A particle in a convex hexagon

The vertices are A(0, 0), B(3, 0), C(5, 2), D(5, 5), E(2, 5) and F(0, 2). Bound the lowest eigenvalue λ of the continuum −∇² with hard walls.

Bounds are rounded outwards (lower ones down, upper ones up), and mean energies are rounded up. Gaps and errors come from the printed bounds.

Each side has a linear function d that vanishes on it, and a point's distance from it is d/|∇d|.

side | function | length | value at (3, 3) | length/distance
AB | d₁ = y | 3 | 3 | 1
BC | d₂ = y + 3 − x | 2√2 | 3 | 4/3
CD | d₃ = 5 − x | 3 | 2 | 3/2
DE | d₄ = 5 − y | 3 | 2 | 3/2
EF | d₅ = 3x + 4 − 2y | √13 | 7 | 13/7
FA | d₆ = x | 2 | 3 | 2/3

The area is S = 20, the perimeter P = 17.434, and the last column adds up to Q = 7.8571. As 2d₂ + d₃ + d₅ = 15, the inradius is R ≤ 15/(2√2 + 1 + √13) ≤ 2.018. With j = 2.4048255… the first zero of J₀, the classical inequalities for convex regions give:

name | inequality | bound
Hersch | λ ≥ (π/2R)² | 0.6058
Makai | λ ≥ (πP/4S)² | 0.4687
Faber–Krahn | λ ≥ πj²/S | 0.9084
Pólya–Szegő | λ ≤ j²Q/2S | 1.136
Pólya | λ ≤ (πP/2S)² | 1.875

Next, |∇ψ|² = (5/56)(∂xψ + 3∂yψ)² + (6/35)(2∂xψ − ∂yψ)² + (1/40)(3∂xψ + ∂yψ)². The longest chords in these directions are (5/3)×(1, 3) (between E and (1/3, 0)), (15/8)×(2, −1) (between C and (5/4, 31/8)) and (5/3)×(3, 1) (between F and (5, 11/3)). On a chord t×v, the squared derivative along v costs at least π²/t², so λ ≥ π²(9/280 + 128/2625 + 9/1000) ≥ 0.8873.

Barta's bound is the infimum of −∇²φ/φ for a positive φ. With φ = d₁^0.8 d₂^0.3 d₃^0.8 d₄^0.7 d₅^0.5 d₆^0.5 that ratio is

0.16/d₁² + 0.42/d₂² + 0.16/d₃² + 0.21/d₄² + 3.25/d₅² + 0.25/d₆² − 0.48/(d₁d₂) + 1.12/(d₁d₄) + 1.6/(d₁d₅) − 0.48/(d₂d₃) + 0.42/(d₂d₄) + 1.5/(d₂d₅) + 0.3/(d₂d₆) + 2.4/(d₃d₅) + 0.8/(d₃d₆) − 1.4/(d₄d₅) − 1.5/(d₅d₆).

Exact Bernstein coefficients on 17 triangles show it to be at least 0.658. At (2.8, 2.4), where d = (2.4, 2.6, 2.2, 2.6, 7.6, 2.8), it is 0.6599. This bound is below Faber–Krahn's.

Crouzeix–Raviart elements prove λ₂ ≥ 2.04, so Temple's bound is mean − variance/(2.04 − mean). The trial states are d₁d₂d₃d₄d₅d₆ times a polynomial. The mean energy and variance below belong to the polynomial that is best for Temple, and Rayleigh's upper bound has its own.

degree | terms | mean | variance | Temple | Rayleigh | gap/Rayleigh | time
0 | 1 | 1.057 | 0.411 | 0.638 | 1.057 | 40% | 7 ms
1 | 3 | 1.072 | 0.4154 | 0.642 | 1.049 | 39% | 10 ms
2 | 6 | 1.061 | 0.2817 | 0.773 | 1.022 | 24% | 10 ms
4 | 15 | 1.084 | 0.2104 | 0.863 | 1.016 | 15% | 20 ms
6 | 28 | 1.08563 | 0.1791 | 0.897 | 1.014 | 12% | 20 ms
8 | 45 | 1.0895 | 0.15732 | 0.923 | 1.01327 | 8.9% | 40 ms

Lehmann–Goerisch with 586 quintic finite-element functions gives 1.012745 ≤ λ ≤ 1.012749. Measured from the latter, Temple's error at degree 8 is about 170 times Rayleigh's. At F, with 146.3°, ψ grows as r^1.23, but these polynomials as r².